Quantum bond vibrations in a C₁₆H₁₄ skeleton with two seven-membered rings

In a Su–Schrieffer–Heeger model without Coulomb terms, 16 π electrons in all, each of spin ½, move on 16 carbon atoms, bonded along 1–2–3–4–5–6–7–8–9–10–11–12–6, 5–16–15–14–13–7. The one-electron matrix h has −t on each of the 17 bonds, and each t is the coordinate of its own untruncated oscillator, with the potential (t − 1)²/κ and the quantum ω. In units of an unstrained bond's hopping, κ = 0.4 and ω = 0.1. Enclose the ground energy E, counted from the free oscillators' zero-point energy.

Bounds are rounded outwards (lower ones down, upper ones up), and both terms of a bond's energy are rounded so as to lower it. The tables' gaps come from the printed numbers.

At t = 1, det(x + h) = x(x¹⁵ − 17x¹³ + 115x¹¹ − 398x⁹ − 4x⁸ + 751x⁷ + 30x⁶ − 758x⁵ − 74x⁴ + 369x³ + 66x² − 63x − 16). The occupied Hückel levels are −2.345, −1.849, −1.673, −1.455, −1.318, −1.086, −0.602, 0, which before rounding give −20.657. A Lewis structure that doubles 1–2, 3–4, 5–16, 6–12, 7–13, 8–9, 10–11, 14–15, at t = 1.4, gives E ≤ −8·2.4 = −19.2.

At any geometry the electrons' energy is at least −tr|X|, with X = h − μ, and tr|X| ≤ tr(A + XA⁻¹X)/2 for every matrix A > 0. That is quadratic in the t's, so H lies above a set of softened harmonic oscillators. For μ = 0 and a diagonal A, each atom adds −A/2. A bond gains −ct², with c the mean of 1/A on its two atoms, and its ground energy is −c/(1 − κc) + (ω/2)(√(1 − κc) − 1).
A = 1.9, as in McClelland's bound, gives E ≥ −16·0.95 − 17(0.6667 + 0.0056) = −26.6291. Better, take A = 1.4 on the one atom with one bond, 1.8 on the twelve atoms with two bonds and 2.2 on the three atoms with three bonds:
one bond of type 1–2: c = 40/63, 1 − κc = 47/63, energy −0.8511 − 0.0069
nine bonds of type 2–2: c = 5/9, 1 − κc = 7/9, energy −0.7143 − 0.006
five bonds of type 2–3: c = 50/99, 1 − κc = 79/99, energy −0.633 − 0.0054
two bonds of type 3–3: c = 5/11, 1 − κc = 9/11, energy −0.5556 − 0.0048
So E ≥ −(1·1.4 + 12·1.8 + 3·2.2)/2 − 1·0.858 − 9·0.7203 − 5·0.6384 − 2·0.5604 = −26.4535.

From above, relaxing the bonds to t = 1 + κp, with p the bond order, moves the levels to −2.87, −2.30, −2.10, −1.82, −1.63, −1.38, −0.82, −0.001, at an elastic cost of 2.594. From the unrounded levels, that determinant gives E ≤ −23.239, and mixing in states with one phonon and one electron–hole pair gives E ≤ −23.285 (40 ms). The unrounded levels' HOMO–LUMO gap goes from 0.301 to 0.393. The tables give upper minus lower bound relative to the upper bound's gain over Hückel, here 2.628. The choice A = |X|, with μ at the Fermi level, makes the inequality exact at one geometry. At the relaxed one its diagonal is 1.20, 1.73, 1.57, 1.61, 1.87, 1.83, 1.87, 1.53, 1.61, 1.56, 1.60, 1.55, 1.55, 1.60, 1.59, 1.55. The first two rows are worked above, and each later bound is a separate certificate with a full matrix A.
A | E ≥ | gap
a number | −26.6291 | 127%
by number of bonds | −26.4535 | 121%
|X| with every t ≈ 1.24 | −23.607 | 12%
|X| at the relaxed geometry | −23.503 | 8.3%
optimized (20 ms) | −23.472 | 7.1%

At the relaxed geometry the comparison potential touches the true one and is convex, so for classical nuclei that geometry is the global minimum (to 10⁻⁶ in energy). The optimized A leaves frequencies of 0.57 to 0.90 times ω. Against the determinant it loses 0.233, 8.6% of that in the potential's minimum and 91.4% in zero-point energy, while the phonon admixture gains 0.046. Uncertified:
bonds | Hückel p | relaxed t | mean t in the lower bound
1–2 | 0.85 | 1.35 | 1.35
2–3 | 0.51 | 1.18 | 1.18
3–4 | 0.74 | 1.31 | 1.30
4–5 | 0.52 | 1.20 | 1.20
5–6 | 0.46 | 1.19 | 1.19
5–16 | 0.57 | 1.22 | 1.22
6–7 | 0.51 | 1.21 | 1.19
6–12 | 0.57 | 1.22 | 1.23
7–8 | 0.54 | 1.22 | 1.22
7–13 | 0.52 | 1.20 | 1.21
8–9 | 0.67 | 1.26 | 1.27
9–10 | 0.62 | 1.25 | 1.25
10–11 | 0.63 | 1.24 | 1.25
11–12 | 0.66 | 1.27 | 1.26
13–14 | 0.70 | 1.29 | 1.28
14–15 | 0.59 | 1.22 | 1.23
15–16 | 0.68 | 1.28 | 1.27

one change | range of relaxed t | E ≥, relaxed A | E ≥, optimized A | E ≤ | gap
ω = 0.03 | as above | −23.319 | −23.315 | −23.254 | 2.3%
ω = 0.3 | as above | −24.028 | −23.857 | −23.357 | 19%
ω = 0.5 | as above | −24.553 | −24.196 | −23.414 | 28%
ω = 1 | as above | −25.866 | −24.946 | −23.522 | 50%
κ = 0.1 | 1.05 to 1.09 | −21.367 | −21.365 | −21.314 | 7.8%
κ = 0.2 | 1.09 to 1.17 | −22.077 | −22.070 | −21.971 | 7.5%
κ = 0.3 | 1.14 to 1.26 | −22.788 | −22.772 | −22.628 | 7.3%
κ = 1.2 | 1.39 to 2.12 | unstable | −29.128 | −28.698 | 5.3%
κ = 1.5 | 1.45 to 2.42 | unstable | −31.309 | −30.832 | 4.7%